A moment hierarchy for spins 1/2 on a polyhedron of 6 triangles, 6 quadrilaterals and 6 pentagons

All 20 sites have spin s = 1/2. H = Σ J Sᵢ·Sⱼ over 36 bonds:
J = 1 on the path 1–2–…–20, 1–4, 1–19, 2–19, 3–14, 3–16, 4–7, 5–13, 6–13, 7–10, 8–19, 9–19, 10–17, 11–13, 12–17, 13–15, 16–20, 18–20
It has 1,048,576 states and 12 site symmetries. Enclose its ground-state energy E₀.

Bounds are rounded outwards (lower ones down, upper ones up). Gaps and percentages come from the printed bounds.

Luttinger–Tisza. As a matrix, J + diag(μ) ⪰ 0 for μ = 2.07 on {1,2,5,6,8,9,11,12,14,15,18,20}, 3.88 on {3,4,7,10,16,17} and 2.2 on {13,19}. Then H + ½Σ μSᵢ² is a sum of squares, and E₀ ≥ −½Σ μ s(s+1) = −½(12×2.07×0.75 + 6×3.88×0.75 + 2×2.2×0.75) ≥ −19.695. With s² instead, unentangled states have ⟨H⟩ ≥ −6.565.

Or split H into solvable pieces and their symmetry images, and add up the minima. S(A) sums the spins on the sites A:
  0.5 S₃·S(2,4,14) ≥ −0.5×(1/2)×(3/2 + 1) = −0.625 [12 images]
  0.5 S(1,2,19)² ≥ 0.5×(1/2)×(3/2) = 0.375; likewise S(5,6,13)², S(8,9,19)², S(11,12,13)², S(13,14,15)² and S(18,19,20)²
Pairs in several pieces get their full J: 2×0.5 = 1 on 1–4, 3–4 (and pairs equivalent by symmetry). Subtract the squares' s(s+1) terms, 9×0.75 = 6.75. So E₀ ≥ −12×0.625 + 6×0.375 − 6.75 = −12. Luttinger–Tisza's optimum would make 0.5 S₃·S(2,4,14) ≈ −1.09, below its minimum.

Singlets on 1–19, 2–3, 4–7, 5–6, 8–9, 10–17, 11–12, 13–14, 15–16, 18–20 give E₀ ≤ −10×0.75 = −7.5.

Matrix-product states of spin 0 keeping 10, 30, 100 and 252 multiplets (3 s) certify E₀ ≤ −9.939, −10.114, −10.192 and −10.193. From below, minimize ⟨H⟩ over moments that obey ⟨O†O⟩ ≥ 0 for O in a growing span of operators, and two commutator conditions that any ground state meets. Quadratics are Sᵢ·Sⱼ, Sᵢ×Sⱼ and the symmetric traceless tensors SᵢᵃSⱼᵇ. Gaps are relative to the best trial energy, −10.193:
  the identity and the 20 spins, which is Luttinger–Tisza with the best μ (22 moments, <0.1 s): E₀ ≥ −19.670, gap 93%
  + quadratics on the 36 bonds (178 moments, 0.1 s): E₀ ≥ −11.234, gap 10%
  + quadratics on 108 pairs within distance 2 (984 moments, 2 s): E₀ ≥ −10.846, gap 6.4%
  + quadratics on all 190 pairs (1303 moments, 6 s): E₀ ≥ −10.632, gap 4.3%
  + ⟨[H, Sᵢ·Sⱼ×Sₖ]⟩ = 0 (1303 moments, 7 s): E₀ ≥ −10.604, gap 4.0%
  + ⟨[O†, [H, O]]⟩ ≥ 0 (1303 moments, 22 s): E₀ ≥ −10.552, gap 3.5%
  + Sᵢ(Sⱼ·Sₖ) and Sᵢ·Sⱼ×Sₖ on connected sites (4531 moments, 64 s): E₀ ≥ −10.318, gap 1.2%
So −0.5159 ≤ E₀/20 ≤ −0.5096. Entanglement gains at least −6.565 + 10.193 = 3.628, and the enclosure's width, 0.125, is 3.4% of that.

The quadratics gain 9.038 in reaching −10.632. That bound falls to −10.844 (2% of the gain lost) without Sᵢ·Sⱼ, falls to −10.752 (1% of the gain lost) without Sᵢ×Sⱼ and falls to −10.646 (under 1% of the gain lost) without the tensors.

Uncertified mean ⟨Sᵢ·Sⱼ⟩ in the last relaxation (trial state in brackets), for 84 of the 190 pairs:
  distance 1: −0.381 (−0.411) on 6 pairs like 1–2, −0.395 (−0.393) on 12 pairs like 1–4, −0.141 (−0.121) on 12 pairs like 1–19, −0.268 (−0.261) on 6 pairs like 3–4
  distance 2: 0.187 (0.188) on 12 pairs like 1–3, 0.187 (0.184) on 6 pairs like 1–5, 0.142 (0.139) on 12 pairs like 1–7
  distance 3: −0.146 (−0.148) on 12 pairs like 1–6
  distance 4: 0.111 (0.104) on 6 pairs like 1–11
The pieces' gap of 18% arises as the trial state's unrounded correlations give 0.5 S₃·S(2,4,14) ≈ −0.52 against −0.625 and 0.5 S(1,2,19)² ≈ 0.47 against 0.375.

With ⟨H⟩ at most the trial energy, quadratics and commutators certify that in any ground state ⟨Sᵢ·Sⱼ⟩, averaged over the 12 pairs like 1–19, is in [−0.228, −0.068], out of [−0.75, 0.25]. Likewise S(S+1) ≤ 5.1, so the total spin is at most 1.